Uncertainty principles compared for a Coulomb-plus-quartic potential on the half-line

(a) A particle on the half-line x > 0, with ψ(0) = 0, has H = −d²/dx² + V with V = x⁴ − 4/x (ħ²/2m = 1). E₀ is its lowest energy. Find which inequalities for the kinetic energy T bound E₀, and how well.
(b) As in (a), with V = 2x⁴ − 4/x.

Bounds are rounded outwards (lower ones down, upper ones up). Gaps and percentages come from the rounded numbers as printed.

(a) Writing ψ = xf(x) makes f a radial function in 3 dimensions, with ∇²f = f″ + 2f′/x and weight x².

The radial field x^q has divergence (q + 2)x^(q − 1), so Cauchy–Schwarz gives 4T⟨x^(2q)⟩ ≥ (q + 2)²⟨x^(q − 1)⟩². The power means ⟨x^k⟩^(1/k) grow with k.

Hardy, q = −1. T ≥ (1/4)⟨1/x²⟩, so H ≥ U = x⁴ − 4/x + 1/(4x²), and
  x²(U + 16) = x⁶ + 16x² − 4x + 1/4 = 16(x − 1/8)² + x⁶ ≥ 0
gives E₀ ≥ −16.

Coulomb, q = 0. With s = 1/⟨1/x⟩, T ≥ 1/s², while ⟨x⁴⟩ ≥ s⁴ and ⟨1/x⟩ = 1/s. So ⟨H⟩ ≥ F = s⁴ − 4/s + 1/s², and
  s²(F + 4) = s⁶ + 4s² − 4s + 1 = 4(s − 1/2)² + s⁶ ≥ 0
gives E₀ ≥ −4.

Heisenberg, q = 1. With s = √⟨x²⟩, T ≥ 9/(4s²). But ⟨1/x⟩ ≥ 1/s points the wrong way for −4/x, so the minimum of s⁴ − 4/s + 9/(4s²), about −1.080, is not shown to be a bound. Numerically it lies above E₀.

Sharing T. A share α holds off the attraction, as αT − 4⟨1/x⟩ ≥ −4/α by q = 0, and the rest uses q = 1, with s = √⟨x²⟩ and T ≥ 9/(4s²). The best share is near 0.91. For α = 7/8 the rest is at least F = s⁴ + 9/(32s²), and
  s²(F − 4/5) = s⁶ − 4s²/5 + 9/32 = s²(s² − 1/2)² + (s² − 21/40)² + 9/1600 ≥ 0
gives E₀ ≥ −32/7 + 4/5 = −132/35 > −3.78.

Upper bound. The mean energy of any trial state is at least E₀. The state f = e^(−ax) has ⟨xⁿ⁺¹⟩/⟨xⁿ⟩ = (n + 3)/(2a), and kinetic energy a². So ⟨H⟩ = a² + 45/(2a⁴) − 4a, which has a minimum near a = 2.48, and a = 5/2 gives E₀ ≤ 25/4 + 72/125 − 10 = −1587/500 < −3.17.

A more flexible state does better. Take f = (1 + 5x/2)φ with φ = e^(−7x/2), so that f′/φ = −35x/4 − 1. Averaging over the normalized φ², ⟨xⁿ⁺¹⟩/⟨xⁿ⟩ = (n + 3)/7, so ⟨1/x⟩ = 7/2, ⟨x⟩ = 3/7, ⟨x²⟩ = 12/49, ⟨x⁴⟩ = 360/2401, ⟨x⁵⟩ = 360/2401 and ⟨x⁶⟩ = 2880/16807. Then
  norm = ⟨25x²/4 + 5x + 1⟩ = 75/49 + 15/7 + 1 = 229/49
  kinetic = ⟨1225x²/16 + 35x/2 + 1⟩ = 75/4 + 15/2 + 1 = 109/4
  potential = ⟨25x⁶/4 + 5x⁵ + x⁴ − 25x − 20 − 4/x⟩ = 18000/16807 + 1800/2401 + 360/2401 − 75/7 − 20 − 14 = −718393/16807
and E₀ ≤ (109/4 − 718393/16807)/(229/49) < −3.31.

So −3.78 ≤ E₀ ≤ −3.31, a gap of 8.6% of the kinetic energy (5.49). Numerically (uncertified) E₀ ≈ −3.379. On the same scale the lower bounds −16.00, −4.00 and −3.78 miss it by 230%, 11% and 7.3%, and the upper bounds −3.17 and −3.31 by 3.8% and 1.3%.

(b) Hardy, q = −1. T ≥ (1/4)⟨1/x²⟩, so H ≥ U = 2x⁴ − 4/x + 1/(4x²), and
  x²(U + 16) = 2x⁶ + 16x² − 4x + 1/4 = 16(x − 1/8)² + 2x⁶ ≥ 0
gives E₀ ≥ −16.

Coulomb, q = 0. With s = 1/⟨1/x⟩, T ≥ 1/s², while ⟨x⁴⟩ ≥ s⁴ and ⟨1/x⟩ = 1/s. So ⟨H⟩ ≥ F = 2s⁴ − 4/s + 1/s², and
  s²(F + 39/10) = 2s⁶ + 39s²/10 − 4s + 1 = (s − 1/2)²(2s⁴ + 2s³ + 3s²/2 + s + 3/2) + (121/40)(s − 5/11)² ≥ 0
gives E₀ ≥ −39/10 = −3.9.

Heisenberg, q = 1. With s = √⟨x²⟩, T ≥ 9/(4s²). But ⟨1/x⟩ ≥ 1/s points the wrong way for −4/x, so the minimum of 2s⁴ − 4/s + 9/(4s²), about −0.7010, is not shown to be a bound. Numerically it lies above E₀.

Sharing T. A share α holds off the attraction, as αT − 4⟨1/x⟩ ≥ −4/α by q = 0, and the rest uses q = 1, with s = √⟨x²⟩ and T ≥ 9/(4s²). The best share is near 0.87. For α = 4/5 the rest is at least F = 2s⁴ + 9/(20s²), and
  s²(F − 11/8) = 2s⁶ − 11s²/8 + 9/20 = 2s²(s² − 1/2)² + 2(s² − 15/32)² + 27/2560 ≥ 0
gives E₀ ≥ −5 + 11/8 = −29/8 > −3.63.

Upper bound. The state f = e^(−ax) has ⟨xⁿ⁺¹⟩/⟨xⁿ⟩ = (n + 3)/(2a), and kinetic energy a². So ⟨H⟩ = a² + 45/a⁴ − 4a, which has a minimum near a = 2.67, and a = 5/2 gives E₀ ≤ 25/4 + 144/125 − 10 = −1299/500 < −2.59.

A more flexible state does better. Take f = (1 + 4x)φ with φ = e^(−4x), so that f′/φ = −16x. Averaging over the normalized φ², ⟨xⁿ⁺¹⟩/⟨xⁿ⟩ = (n + 3)/8, so ⟨1/x⟩ = 4, ⟨x⟩ = 3/8, ⟨x²⟩ = 3/16, ⟨x⁴⟩ = 45/512, ⟨x⁵⟩ = 315/4096 and ⟨x⁶⟩ = 315/4096. Then
  norm = ⟨16x² + 8x + 1⟩ = 3 + 3 + 1 = 7
  kinetic = ⟨256x²⟩ = 48
  potential = ⟨32x⁶ + 16x⁵ + 2x⁴ − 64x − 32 − 4/x⟩ = 315/128 + 315/256 + 45/256 − 24 − 32 − 16 = −8721/128
and E₀ ≤ (48 − 8721/128)/7 = −2577/896 < −2.87.

So −3.63 ≤ E₀ ≤ −2.87, a gap of 12% of the kinetic energy (6.14). Numerically (uncertified) E₀ ≈ −3.021. On the same scale the lower bounds −16.00, −3.90 and −3.63 miss it by 211%, 14% and 9.9%, and the upper bounds −2.59 and −2.87 by 7.0% and 2.5%.